Finite-size gap criteria for a 6-state chain with a matrix-product ground state

On an infinite chain with the states |0⟩, |1⟩, |2⟩, |3⟩, |4⟩, |5⟩, Ω has amplitudes ⋯A(s₁)A(s₂)⋯, where
A(0) = [[1,0,0], [0,0,0], [0,0,2]]
A(1) = [[0,0,0], [0,0,0], [0,2,0]]
A(2) = [[2,0,0], [0,0,0], [0,0,0]]
A(3) = [[0,0,2], [0,0,0], [0,0,0]]
A(4) = [[0,2,0], [0,0,2], [0,0,0]]
A(5) = [[0,0,0], [0,0,0], [1,0,0]]
In H = Σhᵢ, each h projects 2 adjacent sites on the kernel of their density matrix in Ω. Bound the bulk gap Δ.

All bounds are rounded outwards (lower ones down, upper ones up). The percentage width comes from the printed bounds, as does the percentage after “at least”, which is rounded down.

The entries of A(s₁)A(s₂) give the 2-site states that occur in Ω:
(1,1): |00⟩ + 2|02⟩ + 2|20⟩ + 4|22⟩ + 2|35⟩
(1,2): 2|04⟩ + 4|24⟩ + 4|31⟩
(1,3): 2|03⟩ + 4|23⟩ + 4|30⟩ + 4|44⟩
(2,1): 2|45⟩
(2,2): 4|41⟩
(2,3): 4|40⟩
(3,1): 2|05⟩ + |50⟩ + 2|52⟩
(3,2): 4|01⟩ + 2|54⟩
(3,3): 4|00⟩ + 4|14⟩ + 2|53⟩
They span 9 of 36 dimensions. Products of length 2 span all 3×3 matrices and 3 sites have exactly 9 zero-energy states. So on any longer stretch those differ only by their end indices, and Ω is the infinite chain's only one. The range of h is the orthogonal complement, spanned by these orthogonal vectors (squared norms in brackets):
φ₁ = |10⟩ (1); φ₂ = |11⟩ (1); φ₃ = |12⟩ (1); φ₄ = |13⟩ (1); φ₅ = |15⟩ (1); φ₆ = |21⟩ (1); φ₇ = |25⟩ (1); φ₈ = |32⟩ (1); φ₉ = |33⟩ (1); φ₁₀ = |34⟩ (1); φ₁₁ = |42⟩ (1); φ₁₂ = |43⟩ (1); φ₁₃ = |51⟩ (1); φ₁₄ = |55⟩ (1)
φ₁₅ = |02⟩ − |20⟩ (2); φ₁₆ = |02⟩ + |20⟩ − |22⟩ (3); φ₁₇ = |14⟩ − 2|53⟩ (5); φ₁₈ = |02⟩ + |20⟩ + 2|22⟩ − 6|35⟩ (42); φ₁₉ = 70|00⟩ − 5|02⟩ − 56|14⟩ − 5|20⟩ − 10|22⟩ − 5|35⟩ − 28|53⟩ (8995)
φ₂₀ = |01⟩ − 2|54⟩ (5)
φ₂₁ = |23⟩ − |30⟩ (2); φ₂₂ = 2|03⟩ − |44⟩ (5); φ₂₃ = 4|03⟩ − 5|23⟩ − 5|30⟩ + 8|44⟩ (130)
φ₂₄ = |24⟩ − |31⟩ (2); φ₂₅ = 4|04⟩ − |24⟩ − |31⟩ (18)
φ₂₆ = |05⟩ − |52⟩ (2); φ₂₇ = |05⟩ − 4|50⟩ + |52⟩ (18)

H² is H plus anticommutators, and only those of overlapping terms can be negative. Projectors obey {h₁,h₂} ≥ −c(h₁ + h₂), where c² is the largest eigenvalue x < 1 of h₁h₂. Its leading blocks with such an x above 0, with the inner products of the unnormalized vectors:
On the 25 states connected to |000⟩ h₁ and h₂ have ranks 18 and 17; x = 0.319
φ₇|4⟩, φ₁₅|1⟩, φ₁₆|1⟩, φ₁₇|1⟩, φ₁₈|1⟩, φ₁₉|1⟩, φ₂₆|4⟩, φ₂₇|4⟩ against |0⟩φ₆, |2⟩φ₆, |3⟩φ₁₃, |0⟩φ₂₀, |2⟩φ₂₀, |5⟩φ₂₄, |5⟩φ₂₅: [[0,0,0,0,−2,0,0], [1,0,0,0,−1,0,0], [1,−1,0,0,1,0,0], [0,0,0,0,0,2,2], [1,2,−6,0,1,0,0], [−5,−10,−5,70,−5,28,28], [0,0,0,−2,0,−1,1], [0,0,0,−2,0,1,−17]]; (x − 1)⁵(104085x² − 39064x + 3280) = 0; x = 0.248
On the 21 states connected to |003⟩ h₁ and h₂ have ranks 16 and 16; x = 0.226
On the 14 states connected to |004⟩ h₁ and h₂ have ranks 11 and 9; (x − 1)⁷(1954485x² − 803140x + 81088) = 0; x = 0.232
On the 17 states connected to |005⟩ h₁ and h₂ have ranks 13 and 12; x = 0.388
φ₂₀|0⟩ against |0⟩φ₁: [[1]]; 5x − 1 = 0; x = 1/5
φ₈|4⟩, φ₉|1⟩, φ₁₁|3⟩, φ₁₂|0⟩, φ₂₁|4⟩, φ₂₂|4⟩, φ₂₃|4⟩ against |0⟩φ₁₀, |2⟩φ₁₀, |4⟩φ₂₁, |4⟩φ₂₂, |4⟩φ₂₃, |3⟩φ₂₄, |3⟩φ₂₅: [[0,0,0,0,0,1,−1], [0,0,0,0,0,−1,−1], [0,0,1,0,−5,0,0], [0,0,−1,0,−5,0,0], [0,1,0,0,0,0,−4], [2,0,0,1,−8,0,0], [4,−5,0,−8,64,0,−20]]; (x − 1)⁵(1521x² − 313x + 4) = 0; x = 0.192
φ₂₄|0⟩, φ₂₅|0⟩ against |3⟩φ₁: [[−1], [−1]]; 9x − 5 = 0; x = 5/9
φ₁₄|4⟩, φ₂₆|1⟩, φ₂₇|1⟩ against |5⟩φ₆, |0⟩φ₁₃, |5⟩φ₂₀: [[0,0,−2], [−1,1,0], [1,1,−4]]; (45x − 4)(x − 1)² = 0; x = 4/45
φ₁₄|0⟩, φ₁₄|2⟩, φ₂₆|5⟩, φ₂₇|5⟩ against |5⟩φ₇, |0⟩φ₁₄, |5⟩φ₂₆, |5⟩φ₂₇: [[0,0,0,−4], [0,0,−1,1], [−1,1,0,0], [1,1,−4,−4]]; (81x − 4)(x − 1)³ = 0; x = 4/81
φ₁₁|0⟩, φ₁₁|2⟩, φ₁₂|5⟩ against |4⟩φ₁₅, |4⟩φ₁₆, |4⟩φ₁₇, |4⟩φ₁₈, |4⟩φ₁₉: [[−1,1,0,1,−5], [0,−1,0,2,−10], [0,0,0,−6,−5]]; (257x − 41)(x − 1)² = 0; x = 41/257
φ₁₁|4⟩, φ₁₂|1⟩ against |4⟩φ₂₄, |4⟩φ₂₅: [[1,−1], [−1,−1]]; (9x − 1)(x − 1) = 0; x = 1/9
So c ≤ 0.746: H² ≥ (1 − 2c)H has coefficient −0.492 and fails.

Finite-size criteria. Let εₘ be the least nonzero level of m consecutive terms. Here ε₄ ≥ 0.2546, so for weights wⱼ the translates of (Σwⱼhⱼ)² sum to at least ε₄(Σwⱼ)²H/4, by Cauchy–Schwarz. That sum counts the products of terms n apart with weight qₙ = Σwⱼwⱼ₊ₙ. Compared with q₁H², it lacks only products of commuting terms, which are ≥ 0, and h² = h bounds its excess.
Knabe's flat weights: w = (1, 1, 1, 1), q = (4, 3, 2, 1), so 3H² + H ≥ (4²/4)·0.2546H, and Δ ≥ 0.00613.
Gosset and Mozgunov's j(m + 1 − j): w = (2, 3, 3, 2), q = (26, 21, 12, 4), so 21H² + 5H ≥ (10²/4)·0.2546H, and Δ ≥ 0.065.

The transfer map E(X) = ΣA(s)XA(s)ᵀ is [[5,4,4], [0,0,4], [1,4,4]] on X₁₁,X₂₂,X₃₃, [[0,4], [0,0]] on X₁₂,X₂₃ (likewise transposed) and 2 on X₁₃ (likewise transposed). From x⁴(x − 2)²(x − 8)(x² − x − 8) = 0 its top eigenvalue is λ = 8, with left eigenvector L = diag(1, 2, 3) and right R = diag(4, 1, 2). The next in modulus is 3.37, so the correlation length is 1.16.

Upper bound. Superpose, with phases zˣ = e^(ikx), the states in which site x has B in place of A, where B(0) = e₁₁, B(1) = 0, B(2) = 2e₁₁, B(3) = 0, B(4) = 0, B(5) = e₃₁ in matrix units eᵢⱼ. A term of H feels only the copies with B under it, and each φ with N ≠ 0 contributes:
φ | N = ⟨φ|BA + zAB⟩ | tr(N†LNR)/‖φ‖²
φ₁₇ | −4e₃₃ | 96/5
φ₁₈ | 12e₁₁ | 96/7
φ₁₉ | 10e₁₁ − 56e₃₃ | 2.136
φ₂₀ | −4e₃₂ | 48/5
φ₂₁ | 4e₁₃ | 16
φ₂₂ | 4e₁₃ | 32/5
φ₂₃ | −12e₁₃ | 144/65
φ₂₄ | 4e₁₂ | 8
φ₂₅ | 4e₁₂ | 8/9
φ₂₆ | −2e₃₁ | 24
φ₂₇ | −2e₃₁ | 8/3
The sum 104.8, over λ²tr(LR) = 768, is the energy per site: 0.1365 at k = 0. Less their component 1/3 along Ω, copies 0,1,2,3 sites apart overlap by 2/9, 7/72, 23/576, 79/4608, and the Fourier sum of all overlaps is the squared norm per site, 5/9. So Δ ≤ 0.246. The single mode Σₓe^(ikx)(Oₓ − ⟨O⟩)Ω with O = |2⟩⟨2| and k = 0 gives 0.475. Optimizing B on 1, 2 sites (45, 270 parameters, 0.3 s) gives Δ ≤ 0.242, 0.235 at k = 0.

The lower bounds from each length follow. A semidefinite program also finds a γ for which H² − γH splits into positive m-term pieces and positive distant products, so Δ ≥ γ.
m | largest matrix | εₘ ≥ | Knabe | Gosset–Mozgunov | unknowns in the program | γ | seconds
2 | 25 | 0.2546 | none | none | 42 | 0.0810 | 0.3
3 | 101 | 0.2546 | none | none | 1033 | 0.224 | 3
4 | 413 | 0.2546 | 0.00613 | 0.065 | – | not run | 0.8

So 0.224 ≤ Δ ≤ 0.235, a width of 4.7% of the upper bound. The level ε₄ exceeds Δ by at least 8.3%.

Multiplying A(5) by t and rebuilding h gives these brackets, from γ on 3 terms and B on 1 site:
t | correlation length | Δ
1/3 | 2.74 | 0.0147 to 0.0545
1/2 | 2.14 | 0.0532 to 0.0871
1 | 1.16 | 0.224 to 0.242
2 | 0.620 | 0.290 to 0.307
3 | 0.603 | 0.209 to 0.227
So t = 2 has a larger gap than t = 3, despite its longer correlation length.